Bounds from concavity in the Hubbard model on a chain with four-rings and three sites per cell at n = 1/3

Spin-½ electrons move on an infinite one-dimensional lattice with sites A, B and C in each cell. Each cell's bonds, with the far end's cell offset in brackets, are of three types:
  α: A–B
  β: B–C
  γ: A–B(1), B–A(1)
Coordination numbers are 3 for A, 4 for B, and 1 for C.

  H = −Σ_bonds t T_ij + Σ_sites U d_i,

with T_ij = Σ_σ (c†_iσ c_jσ + h.c.), n_i = n_i↑ + n_i↓ and d_i = n_i↑ n_i↓. Here t = 1 and U = 2. There are n = 1/3 electrons per site, or 1 per cell, and e is the ground-state energy per site. What do energy bounds at other values of U prove about w = ⟨∂H/∂U⟩ per site, in any ground state at U = 2?

Bounds on e and w are rounded outwards (lower ones down, upper ones up). Gaps come from the printed numbers.

Here w = (1/3)⟨d_i on A⟩ + (1/3)⟨d_i on B⟩ + (1/3)⟨d_i on C⟩, averaged over equivalent terms. The ground state at U = 2 is a trial state at any other U, so e(U) ≤ e(2) + (U − 2)w. A lower bound at a larger U therefore limits w from below, and one at a smaller U from above.

Lower bounds come from Anderson's argument. In a symmetry-averaged state equivalent terms have equal means, so one cell of H − μ Σ n_i has the same mean as any cluster operator h with the same total coefficient for each type of term. That mean is at least the lowest level of h over all particle numbers. The coefficients are optimized on the sites A0 B0 C0 A1, and then on A0 B0 A1 B1 C1 A2 B2, there with T_ij and S_i·S_j allowed on further pairs (S_i the spin at i), in 0.8 s a point. Sites are named by position, so B1 is site B of cell 1. Upper bounds are from matrix-product states of bond dimension up to 56. The gap between the two is given relative to the energy that the upper bound gains over uncorrelated sites, filled at random so as to minimize just the on-site terms. These have energy 0.

At U = 2, with sites numbered from 1 as listed, the coefficients on four sites, at μ = −2.63, round to
  h = −T_12 − T_23 − 2 T_24 + 0.88 d_1 + 1.12 d_4 + 2 d_2 + 2 d_3 + 0.81 n_1 + 1.82 n_4 + 2.63 n_2 + 2.63 n_3.
With 0, 1, 2, … electrons the lowest levels are about 0.00, −0.373, −0.371, 0.97, 2.79, 5.48, 9.47, 15.28, 21.78. The proved minimum gives e ≥ [−0.3728 − 2.63]/3 ≥ −1.001.

At U = 4, the coefficients on four sites, at μ = −2.24, round to
  h = −T_12 − T_23 − 2 T_24 + 1.76 d_1 + 2.24 d_4 + 4 d_2 + 4 d_3 + 0.64 n_1 + 1.6 n_4 + 2.24 n_2 + 2.24 n_3.
The levels are about 0.00, −0.654, −0.654, 0.73, 3.07, 5.68, 10.65, 17.47, 25.44. The proved minimum gives e ≥ [−0.6545 − 2.24]/3 ≥ −0.965.

The table's other lower bounds, including all those on 7 sites, come from separate certificates that are not shown. Unless stated otherwise, what follows uses the better lower bound in each row.
U | lower bound, 4 sites | lower bound, 7 sites | upper bound | gap
0 | −1.055 | −0.893 | – | –
0.5 | −1.039 | −0.878 | – | –
1 | −1.025 | −0.865 | −0.801 | 8.0%
1.5 | −1.013 | −0.853 | – | –
2 | −1.001 | −0.843 | −0.777 | 8.5%
3 | −0.981 | −0.826 | – | –
4 | −0.965 | −0.813 | −0.745 | 9.1%
6 | −0.941 | −0.793 | – | –
8 | −0.923 | −0.779 | – | –

The chords from U = 2 are:
  to 0: w ≤ (−0.777 + 0.893)/2 ≤ 0.058
  to 0.5: w ≤ (−0.777 + 0.878)/1.5 ≤ 0.068
  to 1: w ≤ (−0.777 + 0.865) ≤ 0.088
  to 1.5: w ≤ (−0.777 + 0.853)/0.5 ≤ 0.152
  to 3: w ≥ (−0.826 + 0.777) ≥ −0.049
  to 4: w ≥ (−0.813 + 0.777)/2 ≥ −0.018
  to 6: w ≥ (−0.793 + 0.777)/4 ≥ −0.004
  to 8: w ≥ (−0.779 + 0.777)/6 ≥ −0.001
So −0.001 ≤ w ≤ 0.058, from U = 8 and 0. The trial state has 0.020 (uncertified). With four sites the range is −0.025 to 0.139. The short chord to 3 is not the best, and over so small a step the gap 0.066 amounts to 0.066 in w. The lower limit adds nothing to the obvious w ≥ 0.

At U = 1 the best chords go to 8 and 0: w ≥ (−0.779 + 0.801)/7 ≥ 0.003 and w ≤ (−0.801 + 0.893) ≤ 0.092, against 0.027 in the trial state.
At U = 4 the best chords go to 8 and 0: w ≥ (−0.779 + 0.745)/4 ≥ −0.009 and w ≤ (−0.745 + 0.893)/4 ≤ 0.037, against 0.012 in the trial state.
These two ranges overlap, so they do not prove that w changes at all. Concavity also fills in the table: e(2.5) is at least the average of −0.843 and −0.826, so at least −0.835, and at most −0.777 + 0.5 × (0.058) ≤ −0.748.